He⁺ in a hard sphere with an electric field and a magnetic field

In atomic units and without spin, H = ½(p + A)² − 2/r + 0.4z, with A = 0.45(−y, x, 0), in the continuum ball r < 3, with ψ = 0 at its wall. Enclose E, the lowest level with L_z = 0. Levels are counted within that sector.

Bounds are rounded outwards (lower ones and floors down, upper ones up). Gaps come from the printed numbers.

Split off U = 0.4z + 0.10125(x² + y²), which is at least −1.2 in the ball. The rest, including 0.45L_z, separates, and local energies bound its first levels:
level | orbital | at least | with U = −1.2
1 | 1s | −1.998 | −3.198
2 | 2p | −0.223 | −1.423
3 | 2s | 0.050 | −1.150
4 | 3d | 0.721 | −0.479
5 | 4f | 1.686 | 0.486

Try f = (3 − r)Y(0, 0), where Y(ℓ, m) are normalized spherical harmonics with Condon–Shortley signs.
  zY(0, 0) = r[(√3/3)Y(1, 0)], and ⟨r⟩ = 3/2.
  (x² + y²)Y(0, 0) = r²[(2/3)Y(0, 0) − (2√5/15)Y(2, 0)], and ⟨r²⟩ = 18/7.
With ⟨½p²⟩ = 5/9 and ⟨1/r⟩ = 5/6, ⟨H⟩ ≈ 5/9 − 5/3 + 0.17357, so E ≤ −0.937, and the variance is 1.701. Temple's bound E ≥ ⟨H⟩ − variance/(ρ − ⟨H⟩) needs a floor ρ under level 2 but above ⟨H⟩, and −1.423 is too low.

To raise it, replace U by sU − 1.2(1 − s), so that every level rises with s. A floor ρ for one level then stays valid at larger s. There, each negative root of (H − ρ)v = μ(H − ρ)²v in a basis gives a floor ρ + 1/μ for one of the levels below (Lehmann). With 105 polynomials, and each s chosen beforehand from their Ritz values:
s | floor used | new floors, from level 1 | seconds, given the matrices
0.7 | 0.486 for level 5 | −2.334, −0.672, −0.070, 0.439 | 0.005
1 | 0.439 for level 4 | −1.970, −0.402, 0.403 | 0.005
With ρ = −0.402 as the floor for level 2, the single function f gives E ≥ −0.9375 − 1.701/0.5355 ≥ −4.2. Four orthogonal functions, each normalized, do better:
function | row of H | row of H² | coefficient
(3 − r)Y(0, 0) | −0.938, 0.997, 0.370, 0 | 2.580, −1.609, −0.104, 0.506 | 5
(3 − r)(r − 3/2)Y(0, 0) | 0.997, 0.202, 0.245, 0.316 | −1.609, 5.521, 0.745, 1.412 | −1
r(3 − r)Y(1, 0) | 0.370, 0.245, 0.152, 0.759 | −0.104, 0.745, 1.193, 3.268 | −3
r(3 − r)(r − 15/8)Y(1, 0) | 0, 0.316, 0.759, 2.277 | 0.506, 1.412, 3.268, 13.908 | 1
That mixture has ⟨H⟩ ≈ −44.389/36 ≈ −1.233, ⟨H²⟩ ≈ 100.974/36 ≈ 2.805 and variance 1.28, so −2.8 ≤ E ≤ −1.2.

Lehmann's lower bound is Temple's for the best mixture. Here it and Ritz's upper bound use polynomials in r, x, y and z that vanish at the wall, and Δ ≈ 1.57 is the distance to level 2.
degree | functions | Lehmann from −1.423 | Lehmann from −0.402 | Ritz | gap/Δ | seconds, given the matrices
1 | 1 | no bound | −4.2 | −0.9 | 2.1 | 0.004
2 | 3 | −21 | −3.0 | −1.5 | 0.96 | 0.004
3 | 6 | −5.4 | −2.57 | −1.85 | 0.46 | 0.004
4 | 10 | −2.94 | −2.20 | −1.95 | 0.16 | 0.005
5 | 15 | −2.09 | −2.003 | −1.968 | 0.022 | 0.004
7 | 28 | −1.97035 | −1.96998 | −1.96979 | 1.2e-4 | 0.004
9 | 45 | −1.9697969 | −1.96979612 | −1.96979572 | 2.5e-7 | 0.005

The best function has ⟨z⟩ ≈ −0.101 (f has 0) and ⟨x² + y²⟩ ≈ 0.459 (f has 1.71), and its largest weights are 0.98881 on Y(0, 0), 0.01068 on Y(1, 0), 4.9e-4 on Y(2, 0), 1.6e-5 on Y(3, 0) and 5.7e-7 on Y(4, 0) (uncertified).

Scaling the applied fields:
factor | steps in s | level 2's floor before | after | lower | upper
0.1 | 0 | −0.343 | −0.343 | −1.99683 | −1.99682
0.3 | 1 | −0.583 | −0.344 | −1.99456 | −1.99455
0.7 | 2 | −1.063 | −0.335 | −1.98346 | −1.98345
1 | 2 | −1.423 | −0.402 | −1.96980 | −1.96979
1.3 | 3 | −1.783 | −0.470 | −1.95214 | −1.95213